Bazley against Temple for masses 1, 1 and 20 and charges −3/2, −1 and 10

In the 3D continuum (ħ = 1), three particles with masses 1, 1 and 20 and charges −3/2, −1 and 10 have
H = p₁²/2 + p₂²/2 + p₃²/40 + 3/(2r₁₂) − 15/r₁₃ − 10/r₂₃.
E is the bottom of the spectrum at zero total momentum, with no exchange symmetry imposed.

Final and intermediate bounds are rounded outwards (lower ones down, upper ones up), with the masses around a fixed centre rounded up. Gaps come from the printed bounds.

1. Bazley's projection. Since p₃² = (p₁ + p₂)² = p₁²/3 − p₂²/2 + (3/2)((2/3)p₁ + p₂)², the kinetic energy is at least that of masses 0.984 and 1.03 around a fixed centre. Without 3/(2r₁₂) the ground state is exp(−14.76r₁₃ − 10.3r₂₃), at −110.7 − 103/2 = −162.2, and the next level is 309/8 higher. That alone gives E ≥ −162.2. The bare ground state has ⟨r₁₂⟩ = 3/29.52 + 3/20.6 − (3·14.76² + 7·14.76·10.3 + 3·10.3²)/(2·25.06³) ≤ 0.1826, so by Cauchy–Schwarz 3/(2r₁₂) is at least (3/2)/0.1826 times its projector. That lifts this one state and leaves the next level where it is.
E ≥ −162.2 + min((3/2)/0.1826, 309/8) ≥ −153.99. It also shows that H's second level is at least −123.58.

2. Unscreened exponents. For ψ = exp(−14.3r₁₃ − 9.52r₂₃),
Hψ/ψ = −154.93821 + 0.015/r₁₃ − 0.004/r₂₃ + 3/(2r₁₂) − 6.8068·cos θ, with θ the angle at 3.
1/r₁₃ has mean and standard deviation 14.3, and 1/r₂₃ has 9.52; cos θ has mean 0 and variance 1/3. These are independent. Particle 2's cloud has the potential 1/r − (9.52 + 1/r)e^(−19.04r), and ⟨1/r₁₂²⟩ = ∫k dk/((1 + k²/817.96)(1 + k²/362.5216))².
⟨1/r₁₂⟩ = 14.3·9.52·(14.3² + 3·14.3·9.52 + 9.52²)/23.82³ ≈ 7.086460
⟨1/r₁₂²⟩ = 2·136.136²·295.1204/113.8596² − 8·136.136⁴·ln(14.3/9.52)/113.8596³ ≈ 86.39701, so Var(1/r₁₂) ≈ 36.179
⟨1/(r₁₂r₁₃)⟩ = 14.3²·9.52·33.34/23.82² ≈ 114.3908, so their covariance is about 13.054
⟨1/(r₁₂r₂₃)⟩ = 9.52²·14.3·38.12/23.82² ≈ 87.07216, so their covariance is about 19.609
⟨cos θ/r₁₂⟩ = 136.136²/23.82³ ≈ 1.3713
H's mean is −154.93821 + 0.015·14.3 − 0.004·9.52 + (3/2)·7.086460, between −144.14 and −144.13, so E ≤ −144.13. Its variance, about (0.015·14.3)² + (0.004·9.52)² + 6.8068²/3 + (9/4)·36.179 + 0.045·13.054 − 0.012·19.609 − 20.4204·1.3713, is at most 69.25.
Temple's inequality, mean − variance/(second level − mean), gives E ≥ −144.14 − 69.25/(144.13 − 123.58) ≥ −147.51.

3. Screened exponents. For ψ = exp(−14r₁₃ − 9r₂₃),
Hψ/ψ = −145.425 − 0.3/r₁₃ − 0.55/r₂₃ + 3/(2r₁₂) − 6.3·cos θ.
1/r₁₃ has mean and standard deviation 14, and 1/r₂₃ has 9.
⟨1/r₁₂⟩ = 14·9·(14² + 3·14·9 + 9²)/23³ ≈ 6.78310
⟨1/r₁₂²⟩ = 2·126²·277/115² − 8·126⁴·ln(14/9)/115³ ≈ 79.2686, so Var(1/r₁₂) ≈ 33.258
⟨1/(r₁₂r₁₃)⟩ = 14²·9·32/23² ≈ 106.707, so their covariance is about 11.744
⟨1/(r₁₂r₂₃)⟩ = 9²·14·37/23² ≈ 79.3157, so their covariance is about 18.268
⟨cos θ/r₁₂⟩ = 126²/23³ ≈ 1.3048
H's mean is −145.425 − 0.3·14 − 0.55·9 + (3/2)·6.78310, between −144.41 and −144.40, so E ≤ −144.40. Its variance, about (0.3·14)² + (0.55·9)² + 6.3²/3 + (9/4)·33.258 − 0.9·11.744 − 1.65·18.268 − 18.9·1.3048, is at most 64.84.
Temple's inequality gives E ≥ −144.41 − 64.84/(144.40 − 123.58) ≥ −147.53.

4. Retuned exponents, aimed at Temple's bound. For ψ = exp(−14.2r₁₃ − 9.2r₂₃),
Hψ/ψ = −150.297 − 0.09/r₁₃ − 0.34/r₂₃ + 3/(2r₁₂) − 6.532·cos θ.
1/r₁₃ has mean and standard deviation 14.2, and 1/r₂₃ has 9.2.
⟨1/r₁₂⟩ = 14.2·9.2·(14.2² + 3·14.2·9.2 + 9.2²)/23.4³ ≈ 6.91491
⟨1/r₁₂²⟩ = 2·130.64²·286.28/117² − 8·130.64⁴·ln(14.2/9.2)/117³ ≈ 82.3529, so Var(1/r₁₂) ≈ 34.537
⟨1/(r₁₂r₁₃)⟩ = 14.2²·9.2·32.6/23.4² ≈ 110.446, so their covariance is about 12.254
⟨1/(r₁₂r₂₃)⟩ = 9.2²·14.2·37.6/23.4² ≈ 82.5316, so their covariance is about 18.914
⟨cos θ/r₁₂⟩ = 130.64²/23.4³ ≈ 1.3320
H's mean is −150.297 − 0.09·14.2 − 0.34·9.2 + (3/2)·6.91491, between −144.34 and −144.33, so E ≤ −144.33. Its variance, about (0.09·14.2)² + (0.34·9.2)² + 6.532²/3 + (9/4)·34.537 − 0.27·12.254 − 1.02·18.914 − 19.596·1.3320, is at most 54.65.
Temple's inequality gives E ≥ −144.34 − 54.65/(144.33 − 123.58) ≥ −146.98.

Result: −146.98 ≤ E ≤ −144.40. Relative to the trial state's total binding, 144.40, the gaps are 12.3% (no repulsion), 6.6% (Bazley), 2.2% (Temple, unscreened exponents), 2.2% (Temple, screened exponents) and 1.8% (Temple, retuned exponents). A large basis gives −144.50 (uncertified), 2.48 above the lower bound and 0.1 below the upper. By Eckart's inequality, the ground state's weight in exp(−14r₁₃ − 9r₂₃) is at least (144.40 − 123.58)/(146.98 − 123.58) ≥ 0.88.

Second case. Three particles with masses 1, 1 and 20 and charges −2, −1 and 20 have
H = p₁²/2 + p₂²/2 + p₃²/40 + 2/r₁₂ − 40/r₁₃ − 20/r₂₃.

1. Bazley's projection. Since p₃² = (p₁ + p₂)² = p₁²/2 − p₂² + 2((1/2)p₁ + p₂)², the kinetic energy is at least that of masses 0.976 and 1.06 around a fixed centre. Without 2/r₁₂ the ground state is exp(−39.04r₁₃ − 21.2r₂₃), at −780.8 − 212 = −992.8, and the next level is 159 higher. That alone gives E ≥ −992.8. The bare ground state has ⟨r₁₂⟩ = 3/78.08 + 3/42.4 − (3·39.04² + 7·39.04·21.2 + 3·21.2²)/(2·60.24³) ≤ 0.08239, so by Cauchy–Schwarz 2/r₁₂ is at least 2/0.08239 times its projector.
E ≥ −992.8 + min(2/0.08239, 159) ≥ −968.53. It also shows that H's second level is at least −833.8.

2. Unscreened exponents. For ψ = exp(−38.1r₁₃ − 19r₂₃),
Hψ/ψ = −951.62025 + 0.005/r₁₃ − 0.05/r₂₃ + 2/r₁₂ − 36.195·cos θ, with θ the angle at 3.
1/r₁₃ has mean and standard deviation 38.1, and 1/r₂₃ has 19; cos θ has mean 0 and variance 1/3. These are independent. Particle 2's cloud has the potential 1/r − (19 + 1/r)e^(−38r), and ⟨1/r₁₂²⟩ = ∫k dk/((1 + k²/5806.44)(1 + k²/1444))².
⟨1/r₁₂⟩ = 38.1·19·(38.1² + 3·38.1·19 + 19²)/57.1³ ≈ 15.49257
⟨1/r₁₂²⟩ = 2·723.9²·1812.61/1090.61² − 8·723.9⁴·ln(38.1/19)/1090.61³ ≈ 418.8508, so Var(1/r₁₂) ≈ 178.83
⟨1/(r₁₂r₁₃)⟩ = 38.1²·19·76.1/57.1² ≈ 643.7481, so their covariance is about 53.481
⟨1/(r₁₂r₂₃)⟩ = 19²·38.1·95.2/57.1² ≈ 401.6030, so their covariance is about 107.24
⟨cos θ/r₁₂⟩ = 723.9²/57.1³ ≈ 2.8148
H's mean is −951.62025 + 0.005·38.1 − 0.05·19 + 2·15.49257, between −921.40 and −921.39, so E ≤ −921.39. Its variance, about (0.005·38.1)² + (0.05·19)² + 36.195²/3 + 4·178.83 + 0.02·53.481 − 0.2·107.24 − 144.78·2.8148, is at most 725.1.
Temple's inequality, mean − variance/(second level − mean), gives E ≥ −921.40 − 725.1/(921.39 − 833.8) ≥ −929.68.

3. Screened exponents. For ψ = exp(−38r₁₃ − 18r₂₃),
Hψ/ψ = −928.2 − 0.1/r₁₃ − 1.1/r₂₃ + 2/r₁₂ − 34.2·cos θ.
1/r₁₃ has mean and standard deviation 38, and 1/r₂₃ has 18.
⟨1/r₁₂⟩ = 38·18·(38² + 3·38·18 + 18²)/56³ ≈ 14.87837
⟨1/r₁₂²⟩ = 2·684²·1768/1120² − 8·684⁴·ln(38/18)/1120³ ≈ 387.4946, so Var(1/r₁₂) ≈ 166.129
⟨1/(r₁₂r₁₃)⟩ = 38²·18·74/56² ≈ 613.3316, so their covariance is about 47.9535
⟨1/(r₁₂r₂₃)⟩ = 18²·38·94/56² ≈ 369.0459, so their covariance is about 101.235
⟨cos θ/r₁₂⟩ = 684²/56³ ≈ 2.66409
H's mean is −928.2 − 0.1·38 − 1.1·18 + 2·14.87837, between −922.05 and −922.04, so E ≤ −922.04. Its variance, about (0.1·38)² + (1.1·18)² + 34.2²/3 + 4·166.129 − 0.4·47.9535 − 4.4·101.235 − 136.8·2.66409, is at most 631.9.
Temple's inequality gives E ≥ −922.05 − 631.9/(922.04 − 833.8) ≥ −929.22.

4. Retuned exponents, aimed at Temple's bound. For ψ = exp(−38r₁₃ − 18.5r₂₃),
Hψ/ψ = −937.78125 − 0.1/r₁₃ − 0.575/r₂₃ + 2/r₁₂ − 35.15·cos θ.
1/r₁₃ has mean and standard deviation 38, and 1/r₂₃ has 18.5.
⟨1/r₁₂⟩ = 38·18.5·(38² + 3·38·18.5 + 18.5²)/56.5³ ≈ 15.18257
⟨1/r₁₂²⟩ = 2·703²·1786.25/1101.75² − 8·703⁴·ln(38/18.5)/1101.75³ ≈ 402.8311, so Var(1/r₁₂) ≈ 172.32
⟨1/(r₁₂r₁₃)⟩ = 38²·18.5·75/56.5² ≈ 627.6294, so their covariance is about 50.692
⟨1/(r₁₂r₂₃)⟩ = 18.5²·38·94.5/56.5² ≈ 385.0011, so their covariance is about 104.12
⟨cos θ/r₁₂⟩ = 703²/56.5³ ≈ 2.7401
H's mean is −937.78125 − 0.1·38 − 0.575·18.5 + 2·15.18257, between −921.86 and −921.85, so E ≤ −921.85. Its variance, about (0.1·38)² + (0.575·18.5)² + 35.15²/3 + 4·172.32 − 0.4·50.692 − 2.3·104.12 − 140.6·2.7401, is at most 583.8.
Temple's inequality gives E ≥ −921.86 − 583.8/(921.85 − 833.8) ≥ −928.50.

Result: −928.50 ≤ E ≤ −922.04. Relative to the trial state's total binding, 922.04, the gaps are 7.7% (no repulsion), 5.0% (Bazley), 0.83% (Temple, unscreened exponents), 0.78% (Temple, screened exponents) and 0.70% (Temple, retuned exponents). A large basis gives −922.25 (uncertified). By Eckart's inequality, the ground state's weight in exp(−38r₁₃ − 18r₂₃) is at least (922.04 − 833.8)/(928.50 − 833.8) ≥ 0.931.